Shooting with a truncated series for a quartic-plus-sextic potential in three dimensions

(a) A particle in three dimensions has H = −∇² + V with V = r⁶/4 + r⁴ (ħ²/2m = 1). E₀ is its lowest energy. Enclose E₀ with a few terms of a Taylor series.
(b) As in (a), with V = r⁶ + r⁴.

Bounds are rounded outwards (lower ones down, upper ones up). Gaps and percentages come from the rounded numbers as printed.

(a) The ground state has no node, so work among radial states. Here ∇²ψ = ψ″ + 2ψ′/r, with weight r².

Solve (H − E)Pφ = 0 by a series P = Σcₙrⁿ with c₀ = 1, and cut it off, leaving (H − E)Pφ = Rφ. If P > 0 and R ≥ 0, Barta's inequality gives E₀ ≥ E. If R ≤ 0 up to a first zero of P, then Pφ cut off there is a trial state, and E₀ ≤ E.

With E = 11/3 and φ = e^(−5r²/4), n(n + 1)cₙ = (5n − 37/6)cₙ₋₂ − (25/4)cₙ₋₄ + cₙ₋₆ + (1/4)cₙ₋₈. So c₂ = (23/6)/6 = 23/36 and c₄ = (1909/216 − 25/4)/20 = 559/4320. Stopping there,
  P = 559r⁴/4320 + 23r²/36 + 1 > 0
  R = 559r¹⁰/17280 + 1249r⁸/4320 + 277r⁶/3456 + 2357r⁴/25920 ≥ 0
so E₀ ≥ 11/3 > 3.66.

With E = 9/2 and φ = e^(−5r²/4), n(n + 1)cₙ = (5n − 7)cₙ₋₂ − (25/4)cₙ₋₄ + cₙ₋₆ + (1/4)cₙ₋₈. So c₂ = 3/6 = 1/2, c₄ = (13/2 − 25/4)/20 = 1/80 and c₆ = (23/80 − 25/8 + 1)/42 = −7/160. Stopping there,
  P(3) = 1 + 9/2 + 81/80 − 5103/160 < 0
  −R = 7r¹²/640 + 13r¹⁰/320 − 263r⁸/640 + 247r⁶/320 = (7/640)r⁸(r² − 3)² + (17/160)r⁶(r² − 163/68)² + 7023r⁶/43520 ≥ 0 up to r = 3
so E₀ ≤ 9/2 = 4.5.

So 3.66 ≤ E₀ ≤ 4.50, a gap of 20% of the zero-point energy. Numerically (uncertified) E₀ ≈ 4.253. On the same scale the lower bound misses it by 14%, and the upper by 5.8%.

(b) With E = 4 and φ = e^(−3r²/2), n(n + 1)cₙ = (6n − 7)cₙ₋₂ − 9cₙ₋₄ + cₙ₋₆ + cₙ₋₈. So c₂ = 5/6 and c₄ = (85/6 − 9)/20 = 31/120. Stopping there,
  P = 31r⁴/120 + 5r²/6 + 1 > 0
  R = 31r¹⁰/120 + 131r⁸/120 − 59r⁶/120 + 119r⁴/120 = (3481/57120)r⁴(r² − 238/59)² + 31r¹⁰/120 + 3925r⁸/3808 ≥ 0
so E₀ ≥ 4.

With E = 27/5 and φ = e^(−3r²/2), n(n + 1)cₙ = (6n − 42/5)cₙ₋₂ − 9cₙ₋₄ + cₙ₋₆ + cₙ₋₈. So c₂ = (18/5)/6 = 3/5, c₄ = (234/25 − 9)/20 = 9/500 and c₆ = (621/1250 − 27/5 + 1)/42 = −697/7500. Stopping there,
  P(2) = 1 + 12/5 + 36/125 − 11152/1875 < 0
  −R = 697r¹²/7500 + 281r¹⁰/3750 − 909r⁸/625 + 28027r⁶/12500 = r⁶(r² − 2)²(697r²/7500 + 67/150) + r⁶(17081/37500 − 74r²/1875) ≥ 0 up to r = 2
so E₀ ≤ 27/5 = 5.4.

So 4.00 ≤ E₀ ≤ 5.40, a gap of 28% of the zero-point energy. Numerically (uncertified) E₀ ≈ 5.034. On the same scale the lower bound misses it by 21%, and the upper by 7.3%.